Two-electron density-matrix bounds for triplet nitroxyl (HNO), (12e, 9o)

The model geometry, chosen for the triplet, is Cs, with these bond lengths in Å: N–O 1.21; N–H 1.03. Angle: H–N–O 120°. H is the Coulomb Hamiltonian of 12 electrons in the 9 natural orbitals of a ³A″ CASSCF/cc-pVDZ solution, with 2 inner orbitals (2 a′) kept full. This finite model is defined by its integrals in double precision, and its lower bounds say nothing about the continuum.

Orbitals (Cs labels; main atomic weights):
1 (a′): on O; O 2s 87%
2 (a′): σ(N–O, N–H); N 2s 59%, H 1s 20%
3 (a″): π(N–O); O 2p 63%, N 2p 37%
4 (a′): σ(N–O, N–H); O 2p 44%, N 2p 41%
5 (a′): in-plane π(N–O); O 2p 48%, N 2p 48%
6 (a″): π*(N–O); N 2p 63%, O 2p 36%
7 (a′): in-plane π*(N–O); O 2p 52%, N 2p 30%
8 (a′): σ*(N–O); N 2p 33%, O 2p 31%, N 2s 19%
9 (a′): σ*(N–H); H 1s 51%, N 2p 34%

The determinant Φ with occupations |222221100⟩ and unpaired spins up lies at −129.7823 hartree. E is H's lowest triplet eigenvalue, in millihartree (mEh) from there, and −E will be called the correlation energy. How closely does each positivity condition bound E, and what does it forbid?

Energy bounds are rounded outwards (lower ones down, upper ones up). The gaps and percentages that follow come from the printed numbers, and are rounded down where marked ≥.

⟨H⟩ is linear in the one- and two-electron density matrices (the moments), so its minimum under conditions that every state obeys is a lower bound, here certified in interval arithmetic. The minimizing moments are called the optimum. With annihilators a, occupations n = a†a and their total N, ⟨B†B⟩ ≥ 0 for any linear combination B of monomials aa (D), a†a† (Q) or a†a (G). For aaa (T1) or a†aa (T2), the three-electron terms cancel in ⟨B†B + BB†⟩ ≥ 0. With S_z = S = 1, the sum rules are ⟨X(N↑ − 7)⟩ = ⟨X(N↓ − 5)⟩ = ⟨XS₊⟩ = 0 for X = 1 or a†a. They fix 21 ↑↑, 35 ↑↓ and 10 ↓↓ electron pairs, and 1, 8 and 6 hole pairs. The 2,615 distinct moments fill blocks of these sizes.
operators | A′ | A″
D, Q, ΔS_z = 0 | 53 | 28
D, Q, ΔS_z = ±1 | 22 | 14
G, ΔS_z = 0 | 106 | 56
G, ΔS_z = ±1 | 53 | 28
T1, ΔS_z = ±1/2 | 182 | 142
T1, ΔS_z = ±3/2 | 42 | 42
T2, ΔS_z = ±1/2 | 609 | 444
T2, ΔS_z = ±3/2 | 182 | 142

H couples Φ by V = 121 mEh to a function with occupations |221212200⟩ that lies Δ = 610 above it, so those two alone reach about Δ/2 − √(V² + Δ²/4) = −23. Full CI (1,722 ³A″ functions) gives a state Ψ with the leading weights |222221100⟩ 0.943, |221212200⟩ 0.017, |222111210⟩ 0.0057, |221122110⟩ 0.0055, |222021120⟩ 0.0025, |221212110⟩ 0.0017 and occupations 1.998, 1.988, 1.970, 1.970, 1.963, 1.029, 1.026, 0.033, 0.022. Ψ proves E ≤ −104.810 and is numerically exact, so a lower bound's gap to that is its own slack. Among cheaper upper bounds, CISD (250 functions) gives −100.0, CISDT (824 functions) gives −101.6 and CISDTQ (1,449 functions) gives −104.751, with excitations counted by orbital occupations.

In the ladder, Pauli caps each spin orbital at one electron. An eigenvalue is the least value of a condition's mean square over B with coefficients of norm 1, and the last column has those below −10⁻⁵ of the next two conditions, at each optimum.
conditions | E ≥ | gap | gap over −E | seconds | eigenvalues
D | −15026 | 14921.19 | 14236% | 6.4 | Q −4.8, G −30
D+Pauli | −10932 | 10827.19 | 10330% | 5.3 | Q −1.0, G −8.2
DQ | −526 | 421.19 | 402% | 5.7 | G −0.90, T1 −0.27
DG | −131.4 | 26.59 | 25% | 7.7 | Q −0.019, T1 −0.014
DQG | −114.79 | 9.98 | 9.5% | 7.6 | T1 −0.0047, T2 −0.0075
DQG+T1 | −110.40 | 5.59 | 5.3% | 12 | T2 −0.0029
DQG+T2 | −105.255 | 0.445 | 0.42% | 95 | –
DQG+T1+T2 | −105.255 | 0.445 | 0.42% | 100 | –

D alone lets orbital 1 [on O] hold 5.54 electrons, and Pauli closes 27% of the D gap.

The D+Pauli optimum violates Q, for example on orbitals 2 [σ(N–O, N–H)] and 5 [in-plane π(N–O)]. For B = a†₂↑a†₅↑, B†B = (1−n₂↑)(1−n₅↑) = 1 − n₂↑ − n₅↑ + n₂↑n₅↑ has the rounded mean 0.000 in Ψ, but −0.878 in that optimum. In all, Q closes 96% of the D+Pauli gap. Imposing this inequality alone gives E ≥ −10915, or 0.2% of the gain from Q. All of Q on these 2 orbitals gives E ≥ −10830, or 1.0% of that gain.

The DQ optimum violates G, for example on orbitals 8 [σ*(N–O)] and 9 [σ*(N–H)]. For B = a†₉↑a₈↓, B†B = n₈↓(1−n₉↑) = n₈↓ − n₈↓n₉↑ has the mean 0.013 in Ψ, but −0.083 in that optimum. In all, G closes 98% of the DQ gap. Imposing this inequality alone gives E ≥ −523, or 0.7% of the gain from G. All of G on these 2 orbitals gives E ≥ −521, or 1.2% of that gain.

The DG optimum violates Q, for example on orbitals 6 [π*(N–O)] and 7 [in-plane π*(N–O)]. For B = a†₆↑a†₇↑, B†B = (1−n₆↑)(1−n₇↑) = 1 − n₆↑ − n₇↑ + n₆↑n₇↑ has the rounded mean 0.000 in Ψ, but −0.004 in that optimum. In all, Q closes 62% of the DG gap. Imposing this inequality alone gives E ≥ −131.2, or 1.2% of the gain from Q. All of Q on these 2 orbitals gives E ≥ −131.2, or 1.2% of that gain.

The DQG optimum violates T1, for example on orbitals 4 [σ(N–O, N–H)], 5 [in-plane π(N–O)], 7 [in-plane π*(N–O)] and 9 [σ*(N–H)]. Take B₁ = a₉↓a₇↓a₄↓ and B₂ = a₉↓a₇↓a₅↓ (braces are anticommutators).
rounded mean of | Ψ | DQG
{B₁†, B₁} = n₄↓n₇↓n₉↓ + (1−n₄↓)(1−n₇↓)(1−n₉↓) = 1 − n₄↓ − n₇↓ − n₉↓ + n₄↓n₇↓ + n₄↓n₉↓ + n₇↓n₉↓ | 0.0065 | 0.0070
{B₂†, B₂} = n₅↓n₇↓n₉↓ + (1−n₅↓)(1−n₇↓)(1−n₉↓) | 0.0026 | 0.0017
{B₁†, B₂} = [n₇↓n₉↓ − (1−n₇↓)(1−n₉↓)]a†₄↓a₅↓ = −(1 − n₇↓ − n₉↓)a†₄↓a₅↓ | −0.0035 | −0.0052
In the last column the cross term's size exceeds the Cauchy–Schwarz limit √(0.0070×0.0017) = 0.0034. For B = B₁ + 2B₂, ⟨B†B + BB†⟩ = 0.0070 + 4×0.0017 − 4×0.0052 = −0.0070, against 0.0029 in Ψ. In all, T1 closes 44% of the DQG gap. Imposing this 2×2 block alone gives E ≥ −114.76, or 0.7% of the gain from T1. All of T1 on these 4 orbitals gives E ≥ −114.75, or 0.9% of that gain.

The DQG optimum violates T2, for example on orbitals 3 [π(N–O)], 6 [π*(N–O)] and 9 [σ*(N–H)]. For B = a†₉↑a₆↓a₃↓, {B†, B} = n₃↓n₆↓(1−n₉↑) + (1−n₃↓)(1−n₆↓)n₉↑ = n₉↑ + n₃↓n₆↓ − n₃↓n₉↑ − n₆↓n₉↑ has the mean 0.0011 in Ψ, but −0.0006 in that optimum. In all, T2 closes 96% of the DQG gap. Imposing this inequality alone gains next to nothing. All of T2 on these 3 orbitals gains next to nothing.

The DQG+T1 optimum violates T2, for example on orbitals 1 [on O], 6 [π*(N–O)] and 8 [σ*(N–O)]. Take B₁ = a†₁↑a₈↓a₆↓ and B₂ = a†₁↑a₆↓a₁↓.
rounded mean of | Ψ | DQG+T1
{B₁†, B₁} = (1−n₁↑)n₆↓n₈↓ + n₁↑(1−n₆↓)(1−n₈↓) = n₁↑ − n₁↑n₆↓ − n₁↑n₈↓ + n₆↓n₈↓ | 0.95922 | 0.95626
{B₂†, B₂} = (1−n₁↑)n₁↓n₆↓ + n₁↑(1−n₁↓)(1−n₆↓) | 0.00056 | 0.00010
{B₁†, B₂} = −[(1−n₁↑)n₆↓ − n₁↑(1−n₆↓)]a†₈↓a₁↓ = (n₁↑ − n₆↓)a†₈↓a₁↓ | 0.01053 | 0.01312
In the last column the cross term's size exceeds the Cauchy–Schwarz limit √(0.95626×0.00010) = 0.00978. For B = B₁ − 52B₂, ⟨B†B + BB†⟩ = 0.95626 + 2704×0.00010 − 104×0.01312 = −0.13782, against 1.37834 in Ψ. In all, T2 closes 92% of the DQG+T1 gap. Imposing this 2×2 block alone gains next to nothing. All of T2 on these 3 orbitals gains next to nothing.

The optima's moments, here and above, are uncertified. In this selection, n with no arrow counts both spins, and S is an orbital's spin.
rounded mean of | Ψ | DQG+T1+T2 | DQG+T1 | DQG | DQ
n₁ | 1.998 | 1.998 | 1.997 | 1.998 | 1.947
n₂ | 1.988 | 1.988 | 1.987 | 1.984 | 1.905
n₃ | 1.970 | 1.970 | 1.966 | 1.965 | 1.807
n₄ | 1.970 | 1.969 | 1.967 | 1.967 | 1.774
n₅ | 1.963 | 1.963 | 1.959 | 1.958 | 1.764
n₆ | 1.029 | 1.029 | 1.031 | 1.031 | 1.092
n₇ | 1.026 | 1.027 | 1.031 | 1.031 | 1.137
n₈ | 0.033 | 0.034 | 0.036 | 0.038 | 0.267
n₉ | 0.022 | 0.023 | 0.025 | 0.027 | 0.307
a†₈↑a†₈↓a₄↓a₄↑ | −0.052 | −0.053 | −0.053 | −0.055 | −0.169
a†₉↑a†₉↓a₄↓a₄↑ | −0.035 | −0.036 | −0.037 | −0.042 | −0.089
a†₉↑a†₉↓a₂↓a₂↑ | −0.034 | −0.035 | −0.038 | −0.044 | −0.052
S₆·S₇ | 0.238 | 0.238 | 0.236 | 0.236 | 0.155
S₄·S₈ | −0.009 | −0.009 | −0.010 | −0.010 | 0.008

So −105.255 ≤ E ≤ −104.810. CISD provably holds at least 100.0/114.79 ≥ 87.1% of the correlation energy by DQG, and 100.0/105.255 ≥ 95.0% by DQG+T1+T2.